Is there a gap in a qutrit chain with the moves 02 ↔ 20 and 12 ↔ 21?

Each site of an infinite chain has the states |0⟩, |1⟩, |2⟩, and H = Σhᵢ, where hᵢ acts on 2 consecutive sites as P₁ + P₂ + 2P₃, with orthogonal projectors on
P₁: 2|02⟩ − |20⟩
P₂: |12⟩ − |21⟩
P₃: the span of |10⟩, |11⟩
Bound Δ, the infimum of the positive spectrum over all finite defects and domain walls between zero-energy states.

Lower bounds on the levels εₘ are rounded down.

The moves conserve the counts N(1) and N(2). Up to period 3, the repeating patterns on which no term acts are 0 and 2.

On 3 sites, h₁+h₂ splits the strings on which it acts into connected classes:
002 020 200 (and 1 more with this spectrum): [[4,−2,0], [−2,5,−2], [0,−2,1]]/5, eigenvalues 0, 3/5, 7/5
010 (and 3 more with this spectrum): 2
012 021 201: [[5,−5,0], [−5,13,−4], [0,−4,2]]/10, characteristic polynomial x(5x² − 10x + 3), eigenvalues 0, (5 − √10)/5, (5 + √10)/5
102 120 210: [[28,−4,0], [−4,7,−5], [0,−5,25]]/10, characteristic polynomial 10x³ − 60x² + 103x − 38, eigenvalues 0.505, 2.59, 2.90
110 (and 1 more with this spectrum): 4
112 121 211: [[5,−1,0], [−1,2,−1], [0,−1,5]]/2, characteristic polynomial (2x − 5)(2x² − 7x + 4), eigenvalues (7 − √17)/4, 5/2, (7 + √17)/4
122 212 221: [[1,−1,0], [−1,2,−1], [0,−1,1]]/2, eigenvalues 0, 1/2, 3/2

Lower bounds. Let εₘ be the least nonzero level of m consecutive terms with open ends. Terms more than 1 apart commute, so their products are ≥ 0, and ‖h‖ ≤ 2. Squaring the block and adding its translates, as Knabe did, then gives Δ ≥ (mεₘ − 2)/(m − 1), which no length below makes positive. A semidefinite program also looks for a γ for which H² − γH splits into positive m-term pieces and positive distant products, so Δ ≥ γ.
m | largest matrix | εₘ ≥ | in the class of | unknowns in the program | γ | seconds
2 | 3 | 0.3675 | 012 | 4 | fails (≈ −0.18) | 0.01
3 | 6 | 0.2223 | 1022 | 30 | fails (≈ −0.011) | 0.03
4 | 10 | 0.1189 | 10222 | 170 | fails (≈ −0.0012) | 0.07
5 | 20 | 0.0720 | 102222 | – | not run | 0.07
6 | 35 | 0.0476 | 1022222 | – | not run | 0.2
7 | 70 | 0.0336 | 10222222 | – | not run | 0.4

Upper bounds. H maps a finite defect in such patterns only to other shapes and positions of it, and any positive level among these is at least Δ (z is the Bloch phase per step, tried at ±1). A search of hundreds of defects for low levels gave these examples:
- …000 2 000… only hops, in steps of 1. On it 5H = 5 − 2z − 2z⁻¹. At z = 1 this is 1/5.
- …222 1 222… only hops, in steps of 1. On it 2H = 2 − z − z⁻¹. Its rank is 0 at z = 1 but 1 at z = −1. So a band rises continuously from zero, as about 0.50 times the squared change in wave number.

Hence Δ = 0, and no block of any length could give a positive bound.